Ground-state bootstrap of a loop of three Josephson junctions

Superconducting islands 1 and 2 and the ground, 0, are joined by the junctions 1–0, 1–2 (area 2, flux phase π) and 2–0. A junction of the default area, 1, has capacitance C and Josephson energy 10, in units of e²/2C. A further capacitance 0.5C joins 2–0. H = 4nᵀc⁻¹n + V, where c is the capacitance matrix in units of C, nⱼ = −i ∂/∂φⱼ counts Cooper pairs, with no cut-off, and
  V = −10 cos φ₁ − 10 cos φ₂ + 20 cos(φ₁ − φ₂).
Bound the ground energy E₀ on both sides.

Bounds, including derived ones, are rounded outwards (lower ones down, upper ones up). Gaps and growth factors come from the printed numbers.

Here c = [3, −2; −2, 3.5], so the charging energy is (28n₁² + 32n₁n₂ + 24n₂²)/13. The ground state is invariant under (φ₁, φ₂) → (−φ₁, −φ₂). For an angle θ, write i[H, θ] = 2κm with [θ, m] = i, and V′ = i[m, V]. The stationarity of m sin tθ is the recursion 2κt⟨m cos tθ m⟩ = ⟨V′ sin tθ⟩ − ½κt³⟨cos tθ⟩. For instance, at t = 1:
  θ = φ₁: κ = 28/13, m = (7n₁ + 4n₂)/7, V′ = (70 sin φ₁ + 40 sin φ₂ − 60 sin(φ₁ − φ₂))/7
    ⟨m cos θ m⟩ = (455 − 98⟨cos φ₁⟩ − 390⟨cos φ₂⟩ − 455⟨cos 2φ₁⟩ − 260⟨cos(φ₁ + φ₂)⟩ + 260⟨cos(φ₁ − φ₂)⟩ + 390⟨cos(2φ₁ − φ₂)⟩)/392
  θ = φ₁ − φ₂: κ = 20/13, m = 0.6n₁ − 0.4n₂, V′ = 6 sin φ₁ − 4 sin φ₂ − 20 sin(φ₁ − φ₂)
    ⟨m cos θ m⟩ = −3.25 + 0.65⟨cos φ₁⟩ + 0.975⟨cos φ₂⟩ − 0.25⟨cos(φ₁ − φ₂)⟩ − 0.975⟨cos(2φ₁ − φ₂)⟩ − 0.65⟨cos(φ₁ − 2φ₂)⟩ + 3.25⟨cos(2φ₁ − 2φ₂)⟩
  θ = φ₂: κ = 24/13, m = (2n₁ + 3n₂)/3, V′ = (20 sin φ₁ + 30 sin φ₂ + 20 sin(φ₁ − φ₂))/3
    ⟨m cos θ m⟩ = (195 − 130⟨cos φ₁⟩ − 36⟨cos φ₂⟩ − 130⟨cos(φ₁ + φ₂)⟩ + 130⟨cos(φ₁ − φ₂)⟩ − 195⟨cos 2φ₂⟩ + 130⟨cos(φ₁ − 2φ₂)⟩)/144

For a real periodic F, H is the local energy ε = (H exp F)/exp F plus a positive form in the operators ∂ⱼ − ∂ⱼF. Take
  F = 1.1 cos φ₁ + 1.1 cos φ₂ − 2.4 cos(φ₁ − φ₂)
  ∂₁F = −1.1 sin φ₁ + 2.4 sin(φ₁ − φ₂)
  ∂₂F = −1.1 sin φ₂ − 2.4 sin(φ₁ − φ₂)
  ε = (−4453 − 3904 cos φ₁ − 3596 cos φ₂ + 847 cos 2φ₁ + 968 cos(φ₁ + φ₂) + 9632 cos(φ₁ − φ₂) + 726 cos 2φ₂ − 1584 cos(2φ₁ − φ₂) − 1056 cos(φ₁ − 2φ₂) + 2880 cos(2φ₁ − 2φ₂))/650
A sum of squares proves ε ≥ −18.24, so E₀ ≥ −18.24.

At level L, an operator O combines products of up to L of V's exponentials, and of up to L − 1 with one nⱼ. Every state has ⟨O†O⟩ ≥ 0, and the ground state is stationary and has ⟨O†[H, O]⟩ ≥ 0 too. The least and greatest ⟨H⟩ that they allow bound E₀, by exactly checked semidefinite duals. The gap is from the lower bound to the best trial energy, relative to the zero-point energy, E₀ − min V ≈ 5.05.

L | operators | lower, from ⟨O†O⟩ alone | lower | upper | gap | seconds
1 | 9 | −18.53 | −18.12 | none | 0.13 | 0.07
2 | 33 | −17.498 | −17.4522 | −16.48 | 0.0012 | 0.3
3 | 75 | −17.4497 | −17.446413 | −17.06 | 1.9×10⁻⁵ | 3

Trial states give E₀ ≤ −14.08 (a product state) and E₀ ≤ −17.446315 (all |nⱼ| ≤ 15). The bootstrap's upper bound can't pass about −17.20, the ground energy with n shifted by (0.5, 0), whose commutators are the same. With constraints left out at level 2:

restriction | lower | distance from the best trial energy grows by
no exponential multiplies an nⱼ | −17.520 | ×13
⟨O†[H, O]⟩ ≥ 0 only at level 1, stationarity kept | −17.492 | ×7.8
no product of two exponentials | −17.527 | ×14
no new operator uses φ₁ | −17.502 | ×9.5
no new operator uses φ₁ − φ₂ | −17.497 | ×8.6

The constraints bound other means too. The last two columns are uncertified.

mean of | certified at level 2, with ⟨H⟩ ≤ the trial energy | an optimum of ⟨O†O⟩ ≥ 0 at level 1 | product state
cos φ₁ | [0.052, 0.131] | 0.19 | 0.23
cos(φ₁ − φ₂) | [−0.8328, −0.8269] | −0.80 | −0.65
cos φ₂ | [0.165, 0.244] | 0.24 | 0.27
n₁² | [1.122, 1.175] | 0.99 | 0.94
n₁n₂ | [−1.092, −1.079] | −0.90 | 0 within 10⁻⁴
n₂² | [1.216, 1.286] | 1.03 | 1.03

O = 0.7 sin φ₁ − sin φ₂ + 0.5 sin(φ₁ − φ₂) has zero mean, ⟨O[H, O]⟩ ≤ 1.926 and ⟨O²⟩ ≥ 2.056, so E₁ − E₀ ≤ 0.937 (diagonalization gives 0.827). With a flux phase of 0 on junction 1–2 instead, level 2 and a trial state put E₀ in [−31.83906, −31.83807], lower by at least 14.3. With a flux phase of π/2 on junction 1–2 instead, level 2 and a trial state put E₀ in [−27.63132, −27.63059], lower by at least 10.1. The harmonic approximation min V + ½Σω, with min V ≈ −22.5 and ω ≈ 3.99, 7.61, gives −16.7, which is provably too high.